Using the spin of an open shell in a 2-RDM bound: 6 electrons in 6 orbitals of triplet oxyallyl with its C4–H7 and C4–H8 bonds stretched to 1.20 Å

Triplet oxyallyl (C₃H₄O, SMILES O=C([CH2])[CH2], with its heavy atoms numbered from the left), with its C4–H7 and C4–H8 bonds stretched from 1.07 to 1.20 Å. Bond lengths in Å: C2–C4 1.43. We keep 6 electrons in 6 delocalized ROHF/6-31G orbitals of the triplet, named by their main parts, and freeze the other 24. Filled in the mean field: 1 = σ(C2–C4) + σ(C4–H7), 2 = σ(C2–C4) − σ(C4–H7). Half filled: 3 = [p(O) − p(C3)] + [p(O) − p(C4)], 4 = [p(O) − p(C3)] − [p(O) − p(C4)]. Empty: 5 = σ*(C4–H7), 6 = σ*(C2–C4).

H = Σ h_pq E_pq + ½ Σ (pq|rs)(E_pq E_rs − δ_qr E_ps), where E_pq = a_p†a_q + b_p†b_q, and a and b annihilate up and down electrons. Our bounds are for this finite model, defined by these rounded integrals, with h_pq = h_qp, (pq|rs) = (qp|rs) = (rs|pq) and all others zero. Repulsion integrals under 12 were replaced by their mean field. All energies are in millihartree.
h11 = −3113, h22 = −2638, h33 = −1875, h44 = −1922, h55 = −1942, h66 = −1946, h12 = −54, h15 = −177, h16 = 155, h25 = 269, h26 = 60, h34 = 414, h56 = 32
(11|11) = 656, (11|22) = 476, (11|33) = 347, (11|44) = 368, (11|55) = 456, (11|66) = 610, (22|22) = 562, (22|33) = 290, (22|44) = 323, (22|55) = 564, (22|66) = 448, (33|33) = 345, (33|44) = 332, (33|55) = 279, (33|66) = 353, (44|44) = 383, (44|55) = 314, (44|66) = 368, (55|55) = 621, (55|66) = 417, (66|66) = 636
(12|12) = 97, (13|13) = 24, (14|14) = 31, (15|15) = 49, (16|16) = 111, (24|24) = 13, (25|25) = 133, (26|26) = 56, (34|34) = 126, (45|45) = 15, (46|46) = 12, (56|56) = 31
(11|12) = 72, (11|15) = 47, (11|16) = −24, (11|25) = −88, (11|26) = 12, (11|34) = −108, (11|56) = −40, (22|12) = −60, (22|15) = 25, (22|16) = −46, (22|26) = −31, (22|34) = −113, (22|56) = 26, (33|12) = 26, (33|15) = 19, (33|25) = −49, (33|56) = −12, (44|12) = 17, (44|15) = 30, (44|16) = −28, (44|25) = −62, (44|26) = −18, (55|12) = −88, (55|15) = 32, (55|16) = −71, (55|25) = 29, (55|26) = −29, (55|34) = −118, (55|56) = 29, (66|12) = 91, (66|15) = 28, (66|25) = −104, (66|34) = −91, (66|56) = −30
(12|15) = −18, (12|16) = 34, (12|25) = −38, (12|26) = 18, (12|34) = 18, (12|56) = −22, (13|14) = −27, (13|45) = −13, (13|46) = 13, (14|35) = −12, (14|45) = 16, (14|46) = −15, (15|16) = −37, (15|25) = −52, (15|26) = −16, (15|34) = −29, (16|25) = 12, (16|26) = 57, (16|34) = 46, (16|56) = −18, (25|26) = 27, (25|34) = 27, (26|34) = 30, (26|56) = −29, (35|45) = −12

How cheaply can we narrow the window on the energy E of the lowest triplet, and how much comes from its spin alone? The variational 2-RDM (two-electron reduced density matrix) lower bound, or bootstrap, is a semidefinite program. Its unknowns are the one- and two-body moments (expectation values), and it minimizes ⟨H⟩ under conditions that the true state meets. The moments that it finds, the minimizer, need not be those of any state. They can be taken real, and averaged over spin rotations and the changes of orbitals' signs that leave H unchanged. For an open shell, averaging over rotations makes the program smaller but the bound weaker. We start with the sum rules ⟨N⟩ = 6, ⟨E_pq N⟩ = 6⟨E_pq⟩ and ⟨S²⟩ = 2, and with ⟨O†O⟩ ≥ 0 for every O that removes two electrons (the P condition), adds two (Q) or moves one (G). Our plan from the start is to take the state with Sz = S in place of the average over rotations. In the first step we compare that with some cheap conditions, and then we set a target for the gap. At each later step we try further conditions, going on to larger ones, up to a limit, if none gains much. We shortlist them by their results, and from that list keep the cheapest that meets the target, or else the cheapest that gains at least three quarters as much as the best.

For orbital 1, say, α1 = a1†a1, β1 = b1†b1, α1′ = 1 − α1, n1 = E11, m1 = 2 − n1, S1 is its spin, and z1 and s1 project on zero and single occupation. A configuration lists the number of electrons in each orbital. The upper bound comes from a trial state, here the lowest triplet eigenvector, at −9608.119. Its main configurations, with their weights rounded down, are 221100 98.1%, 201120 0.84%, 021102 0.22%, 111120 0.21%, 111102 0.16%, 201102 0.07%. Numbers are computed in floating point unless they are called proved. Proved bounds are rounded outwards. Unproved energies and gains can be off by 1 in their last digit, as we round them so that they add up. Working uses the printed numbers, an expectation value given without working uses the unrounded moments, and a 0 may be a small number rounded.

Step 1. P, Q and G give −9613.720, which leaves a gap of 5.601. We show a few of the moments, rounded, in units of 10⁻⁴. We mostly pick ones that differ a lot from the trial state's, or that a test below depends on.
moment | meaning | trial state | minimizer
z2 | orbital 2 empty | 98 | 115
m1m2 | holes in orbital 1 times holes in orbital 2 | 43 | 187
n5n6 | electrons in σ*(C4–H7) times electrons in σ*(C2–C4) | 17 | 159
S2·S3 | spin correlation of orbital 2 and orbital 3 | −1 | 44
S2·S4 | spin correlation of orbital 2 and orbital 4 | −1 | 40
E61² | a pair from orbital 1 to σ*(C2–C4) | −948 | −1087
E41E53 | electrons from orbital 1 to orbital 4 and from orbital 3 to σ*(C4–H7) | 122 | 768
Against the trial state, the minimizer changes the terms of H that move no electrons by +5.24. Among the others, it saves most on moving a pair from orbital 1 to σ*(C2–C4) (−1.54), then two electrons from orbitals 1 and 3 to orbital 4 and σ*(C4–H7) (−1.53), then a pair from orbital 2 to σ*(C4–H7) (−1.41).

In this step we search separately for inequalities that involve the total spin, and reserve up to two numbered tests for them, even if other kinds of test promise more. To find the other numbered tests, we scan thousands of simple inequalities at the minimizer, and pick a few that it breaks, favouring short ones with a large estimated gain.

(1) While orbital 2 holds one electron, the other orbitals have spin ½ or 3/2, to make 1 in all. Then S2·S = ½(S² + S2² − (S − S2)²) is 1 or −½. So S2·S ≤ s2.
⟨S2·S⟩ = ⟨¾ s2 + S1·S2 + S2·S3 + S2·S4 + S2·S5 + S2·S6⟩ = ¾(24) + (−17) + 44 + 40 + (−2) + (−6) = 77
⟨s2 − S2·S⟩ = 24 − 77 = −53, which is impossible. The trial state gives 42. Mixing in 53/95 ≈ 56% of the trial state would repair it, so alone it can close at most that much of the gap.

(2) Let T = S1 + S2, the spin of orbitals 1 and 2, and R = S − T. They must couple to spin 1, so T·S = ½(S² + T² − R²) is 0 if T² = 0, and otherwise has these ranges: T² = ¾, −½ to 1; T² = 2, −1 to 2. So 4 T² − 3 T·S ≥ 0.
⟨T²⟩ = ⟨¾ s1 + ¾ s2 + 2 S1·S2⟩ = ¾(24) + ¾(24) + 2(−17) = 2
⟨T·R⟩ = ⟨S1·S3 + S1·S4 + S1·S5 + S1·S6 + S2·S3 + S2·S4 + S2·S5 + S2·S6⟩ = 0 + (−25) + 2 + 4 + 44 + 40 + (−2) + (−6) = 57
With T·S = T² + T·R, ⟨4 T² − 3 T·S⟩ = ⟨T² − 3 T·R⟩ = 2 − 3(57) = −169, which is impossible. The trial state gives 26.7.

(3) W = S1·S2 − 2 S2·S4 vanishes unless orbital 2 has an unpaired electron. If only orbital 1 has one too, W ≥ −¾, and if only 4 has, W ≥ −½. If both have, W is −¼ in the quartet and ¼ ± ½√7 in the doublets. So, rounding down, W ≥ −(9/8) s2.
⟨(9/8) s2 + S1·S2 − 2 S2·S4⟩ = (9/8)(24) + (−17) − 2(40) = −70, which is impossible. The trial state gives 20.3.

Erdahl's T1 condition is ⟨O†O + OO†⟩ ≥ 0 for any sum O of products of three annihilators. The three-body terms cancel. T2 is like T1, but for products of a creator followed by two annihilators. Braces limit O to some orbitals. Three sets in braces give the orbitals for each of O's three factors. Doublet or quartet limits O to that spin. We can ask that a few orbitals have a positive reduced density matrix, with only the electron numbers and spins that the other orbitals can complete. Its higher moments are new unknowns, shared with any other condition on those orbitals.
A condition's cost is its number of Lagrange multipliers: one for an equation or inequality, and r(r + 1)/2 for each spin block with r rows, which makes 2034 for P, Q and G. Its least eigenvalue is that of its matrix at the current minimizer, in the moments' units, with a row for each distinct product of operators. Its gain is the rise in the bound when we add it and solve again. A density matrix has a row for each allowed state. Higher moments are chosen to make the least eigenvalue as large as possible, even where kept conditions share them.
Instead of averaging over rotations, we can take the member |ψ⟩ of the multiplet with Sz = S. Its up and down moments are then separate unknowns, the sum rules say that N↑ − 4, N↓ − 2 and S₊ = Σ a_p†b_p annihilate it, and each block has one change in Sz instead of one spin.
To search for good orbitals for a type of condition, we estimate the gains of many choices, solve with up to three of the most promising, and list the best. Other candidates may just take the orbitals of a numbered test. In all we solve with 13 conditions, and list 8.
condition | cost | least eigenvalue | gain
(1) alone | 1 | – | 0.103
(2) alone | 1 | – | 0.111
density matrix of {1,2,4} | 103 | −4.5 | 0.299
quartet T1 | 210 | −27 | 0.766
T1 on {1,2,5,6} | 220 | −33 | 1.756
quartet T2 on {1,2,5,6} | 300 | −30 | 1.505
T2 on {1,5,6}†{1,3,4}{3,4,5} | 1074 | −76 | 1.739
P, Q and G for Sz = S | 5772 | – | 4.519
Taking Sz = S gains most in this table, but we put a low cap on the others' cost. Adding all of T1 instead would gain 4.862 at a cost of 2695. As planned, we take Sz = S from now on, and the gap falls to 1.082. We set a target of 0.15.

Step 2. The unit is now 10⁻⁵.
moment | meaning | trial state | minimizer
m1n6 | holes in orbital 1 times electrons in σ*(C2–C4) | 1436 | 1623
m2n6 | holes in orbital 2 times electrons in σ*(C2–C4) | 791 | 1057
n5n6 | electrons in σ*(C4–H7) times electrons in σ*(C2–C4) | 172 | 449
α2 − β2 | spin density of orbital 2 | −14 | 64
α4 − β4 | spin density of orbital 4 | 99865 | 99796

The negative eigenvalues of the whole T1 matrix, over spin orbitals, add up to −1767 in those units, with most weight on products of the orbitals 256 (11%), 125 (9%), 156 (8%) and 126 (7%). Those of T2 add up to −8524, led by 1†25 (5%), 5†16 (4%), 2†16 (4%) and 6†16 (4%).

(4) This tests the amplitude for moving an electron from orbital 1 to orbital 2 with the T1 operators u = a1b1a6, v = b1a2a5 and w = b1a2a6, writing (u,v) for ⟨u†v + vu†⟩.
(u,u) = ⟨α1β1α6 + α1′β1′α6′⟩ = ⟨α6 + α1′β1′ − α1′α6 − β1′α6⟩ = 627 + 413 − 396 − 454 = 190
(v,v) = ⟨β1α2α5 + β1′α2′α5′⟩ = ⟨α5 + β1′α2′ − β1′α5 − α2′α5⟩ = 1293 + 263 − 368 − 1025 = 163
(w,w) = ⟨β1α2α6 + β1′α2′α6′⟩ = ⟨α6 + β1′α2′ − β1′α6 − α2′α6⟩ = 627 + 263 − 454 − 256 = 180
(u,v) = ⟨−a1†a6†a5a2⟩ = −144
(u,w) = ⟨a2†a1β1′ − a2†a1α6⟩ = −53 − (−237) = 184
(v,w) = ⟨a6†a5 − a6†a5β1′ − a6†a5α2′⟩ = 116 − (−137) − 264 = −11
For O = 3u + 2v − 2w, (O,O) = 9(190) + 4(163) + 4(180) + 12(−144) − 12(184) − 8(−11) = −766, which is impossible. The trial state gives 115.

(5) X = β5 + β6 − α2′ takes integer values, so X(X − 1) ≥ 0.
⟨½X(X − 1)⟩ = ⟨α2′ − α2′β5 − α2′β6 + β5β6⟩ = 1180 − 1012 − 238 + 39 = −31, which is impossible. The trial state gives 18.5.

Spin-resolved P, Q and G count only the part of O|ψ⟩ whose spin equals its Sz = M ≥ 0. With O′ = [S₊, O] and O″ = [S₊, O′], its squared norm is ⟨O†O⟩ − ⟨O′†O′⟩/(2M + 2) + ⟨O″†O″⟩/(2(2M + 2)(2M + 3)).
We solve with 10 conditions, and list 8.
condition | cost | least eigenvalue | gain
(4) with any coefficients | 6 | −47 | 0.066
density matrix of {1,2,5} | 205 | – | 0.228
density matrix of {2,5,6} | 205 | – | 0.215
T1 on {2,6}{1,2,5}{1,5,6} | 526 | −110 | 0.830
T2 on {1,2}†{1,2}{5,6} | 672 | −85 | 0.216
spin-resolved Q | 906 | −11 | 0.019
spin-resolved P | 906 | −8.7 | 0.008
spin-resolved G | 3960 | −63 | 0.102
We keep T1 on {2,6}{1,2,5}{1,5,6}, and the gap falls to 0.252.

Step 3. The unit is now 10⁻⁴.
moment | meaning | trial state | minimizer
m1m2 | holes in orbital 1 times holes in orbital 2 | 43 | 59
n5n6 | electrons in σ*(C4–H7) times electrons in σ*(C2–C4) | 17 | 33
α2 − β2 | spin density of orbital 2 | −1 | 5
α3 − β3 | spin density of orbital 3 | 9995 | 9989
E61E62 | electrons from orbital 1 to σ*(C2–C4) and from orbital 2 to σ*(C2–C4) | −570 | −586

The negative eigenvalues of T1 add up to −70, led by 466 (8%), 124 (6%), 146 (5%) and 125 (5%). Those of T2 add up to −344, led by 1†46 (4%), 6†14 (4%), 5†16 (3%) and 6†16 (3%).

We solve with 9 conditions, and list 6.
condition | cost | least eigenvalue | gain
density matrix of {1,2,5} | 205 | – | 0.052
T1 on {3,4}{1,2,6}{1,2,6} | 642 | −5.9 | 0.068
T2 on {3,4}†{1,5}{3,4} | 672 | −1.3 | 0.016
spin-resolved P | 906 | −0.09 | 0.000
spin-resolved Q | 906 | −0.94 | 0.016
spin-resolved G | 3960 | −2.9 | 0.086
We keep T1 on {3,4}{1,2,6}{1,2,6}, and the gap falls to 0.184.

Step 4. The unit is now 10⁻⁶.
moment | meaning | trial state | minimizer
s3 | orbital 3 singly occupied | 999515 | 999083
α2 − β2 | spin density of orbital 2 | −141 | 242
α3 − β3 | spin density of orbital 3 | 999506 | 999051
S1·S4 | spin correlation of orbital 1 and orbital 4 | −194 | −317
E41E53 | electrons from orbital 1 to orbital 4 and from orbital 3 to σ*(C4–H7) | 12186 | 16340
Against the trial state, the minimizer changes the terms of H that move no electrons by +0.422. Among the others, it saves most on moving two electrons from orbitals 1 and 3 to orbital 4 and σ*(C4–H7) (−0.098), then two electrons from orbitals 1 and 2 to σ*(C2–C4) (−0.096), then two electrons from orbitals 1 and 2 to σ*(C4–H7) (−0.068).

The negative eigenvalues of T1 add up to −3588, led by 125 (6%), 136 (5%), 346 (4%) and 256 (4%). Those of T2 add up to −16431, led by 5†16 (3%), 1†25 (3%), 6†16 (3%) and 5†15 (2%).

(6) X = α3 + β4 − β1′ takes integer values, so X(X − 1) ≥ 0.
⟨½X(X − 1)⟩ = ⟨β1′ − β1′α3 − β1′β4 + α3β4⟩ = 6643 − 6381 − 751 + 472 = −17, which is impossible. The trial state gives 11.7. So alone it can close at most 17/28.7 ≈ 59% of the gap.

(7) This tests the amplitude for moving a pair from orbital 3 to orbital 4 with the T1 operators u = b1a3b4, v = b1a3b3 and w = b1a4b4.
(u,u) = ⟨β1α3β4 + β1′α3′β4′⟩ = ⟨β1′ − β1′α3 − β1′β4 + α3β4⟩ = 6643 − 6381 − 751 + 472 = −17, which is already impossible
(v,v) = ⟨β1α3β3 + β1′α3′β3′⟩ = ⟨β1′ − β1′α3 − β1′β3 + α3β3⟩ = 6643 − 6381 − 449 + 584 = 397
(w,w) = ⟨β1α4β4 + β1′α4′β4′⟩ = ⟨β1′ − β1′α4 − β1′β4 + α4β4⟩ = 6643 − 5758 − 751 + 243 = 377
(u,v) = ⟨−b4†b3β1′ + b4†b3α3⟩ = −(−436) + (−454) = −18
(u,w) = ⟨−a4†a3β1′ + a4†a3β4⟩ = −263 + 226 = −37
(v,w) = ⟨a4†b4†b3a3⟩ = −279
For O = 5u + v + w, (O,O) = 25(−17) + 397 + 377 + 10(−18) + 10(−37) + 2(−279) = −759, which is impossible. The trial state gives 221.

We solve with 11 conditions, and list 9.
condition | cost | least eigenvalue | gain
(6) alone | 1 | – | 0.001
(7) with any coefficients | 6 | −28 | 0.002
T1 on {1,3,4} | 92 | −29 | 0.002
T2 on {3,4}†{1}{3,4} | 176 | −79 | 0.008
density matrix of {1,3,4} | 205 | – | 0.022
T1 on {3,4}{3,4}{1,2,6} | 252 | −69 | 0.015
spin-resolved Q | 906 | −48 | 0.008
spin-resolved P | 906 | −12 | 0.000
spin-resolved G | 3960 | −152 | 0.039
We keep spin-resolved G, and the gap falls to 0.145.

T2′ extends T2 by letting each of its two squares add its own single annihilators, on any of the same orbitals, to O.
That meets the target. All three spin-resolved conditions, in place of our additions, would leave 0.968. Leaving out each addition in turn would lose 0.773, 0.021 and 0.039. For comparison, P, Q and G for Sz = S would leave 0.043 with all of T1 at a cost of 8610, or 0.001 with all of T2′ at a cost of 109632.

For the conditions that we kept, the Lagrange multipliers write H as a constant plus terms with nonnegative expectation values (a sum-of-squares certificate, too long to print). Rounding them and the trial state, checking in exact arithmetic and rounding the result outwards proves −9608.264 ≤ E ≤ −9608.118.
Evaluating the certificate in the trial state shows where the remaining gap is, rounded so as to add up: 0.012 in P, 0.011 in Q, 0.009 in G, 0.022 in T1 on {2,6}{1,2,5}{1,5,6}, 0.024 in T1 on {3,4}{1,2,6}{1,2,6} and 0.067 in spin-resolved G.